The magnetization curve of the spin-(1, 3/2) Heisenberg comb

Each cell n ∈ ℤ has spins aₙ and bₙ of lengths 1 and 3/2 (ħ = 1), and

H = H₀ − h Sᶻ_total, with H₀ = Σₙ [aₙ·aₙ₊₁ + 0.5 aₙ·bₙ].

Bound M, the ground state's Sᶻ per cell, for h ≥ 0.

Bounds on energies, M and h are rounded outwards (lower ones down, upper ones up). Widths come from the printed bounds.

Let e(h) be the ground-state energy per cell. At h = 3.2, the translates of

K = a₁·a₂ + 0.5 a₁·b₁ − 2 aᶻ₁ − 1.2 aᶻ₂ − 3.2 bᶻ₁

add up to H. The lowest sectors of K begin at −4.894 for total Sᶻ = ½ (8 states), −6.891 for 3/2 (6), −7.079 for 5/2 (3) and −6.25 for 7/2 (1). So e(3.2) ≥ −7.079.

Below, L ≤ e comes in the same way from clusters of up to seven spins, with optimized weights. These are separate certificates, which are not printed, and L(3.2) = −6.836 improves on the bound from K. A matrix-product state with ⟨H₀⟩ ≤ ε and magnetization m (both rounded safely) gives e ≤ U = ε − hm, rounded up. Reversing all spins shows that M ≥ 0 for h > 0. A ground state at h is a trial state at h′, so (h′ − h)M ≤ U(h) − L(h′), and the best h′ on each side gives the last column. A cluster certificate proves M = 2.5 for h > 4.837.

h | ε | m | U | L | proved M
0 | −2.1474 | 0 | −2.1474 | −2.222 | within ±0.69
0.4 | −1.9816 | 0.9037 | −2.343 | −2.423 | 0.30 to 1.34
0.8 | −1.7611 | 1.2903 | −2.7933 | −2.879 | 0.92 to 1.57
1.2 | −1.5841 | 1.4709 | −3.3491 | −3.452 | 1.17 to 1.67
1.6 | −1.4609 | 1.5582 | −3.954 | −4.046 | 1.34 to 1.77
2 | −1.2793 | 1.6592 | −4.5977 | −4.682 | 1.43 to 1.85
2.4 | −1.0635 | 1.7573 | −5.281 | −5.37 | 1.54 to 1.95
2.8 | −0.8028 | 1.8576 | −6.004 | −6.071 | 1.65 to 2.04
3.2 | −0.489 | 1.9621 | −6.7677 | −6.836 | 1.74 to 2.12
3.6 | −0.1246 | 2.0693 | −7.574 | −7.634 | 1.87 to 2.23
4 | 0.2718 | 2.1736 | −8.4226 | −8.463 | 1.98 to 2.30
4.4 | 0.7134 | 2.2787 | −9.3128 | −9.36 | 2.12 to 2.37
4.8 | 1.4531 | 2.4384 | −10.2512 | −10.2592 | 2.23 to 2.497
5.2 | 1.75 | 2.5 | −11.25 | −11.25 | 2.5

The trial magnetization rises at every step of this grid until it saturates.

At h = 2.4, the rows 1.6 and 3.2 give (−4.046 + 5.281)/0.8 ≤ M ≤ (−5.281 + 6.836)/0.8. That interval depends on the cluster (a run of sites in the order a₁, b₁, a₂, …) as follows.

best of up to three clusters of each length, by the sum of both L | L(1.6) | L(3.2) | M(2.4) | width, as a part of saturation | time
a₁b₁a₂ | −4.528 | −7.079 | 0.94 to 2.25 | 52% | 0.03 s
a₁…b₂ | −4.498 | −7.069 | 0.97 to 2.24 | 51% | 0.05 s
a₁…a₃ | −4.091 | −6.893 | 1.48 to 2.02 | 22% | 0.1 s
a₁…b₃ | −4.088 | −6.891 | 1.49 to 2.02 | 21% | 0.3 s
first table (up to 7 spins) | −4.046 | −6.836 | 1.54 to 1.95 | 16% | 0.9 s

The rounded table can't prove an exactly flat plateau, but it limits how wide one can be. A state of magnetization M has ⟨H₀⟩ ≥ L + hM for every row of the first table. To be a ground state it must lie at or below every trial energy, which is possible only between the fields listed here for chosen values of M.

M | ⟨H₀⟩ ≥ | lowest h | highest h
1/2 | −2.222 | 0 | (−1.7611 + 2.222)/(1.2903 − 0.5) ≤ 0.59
3/2 | −1.646 | (−1.646 + 1.9816)/(1.5 − 0.9037) ≥ 0.56 | (−1.0635 + 1.646)/(1.7573 − 1.5) ≤ 2.27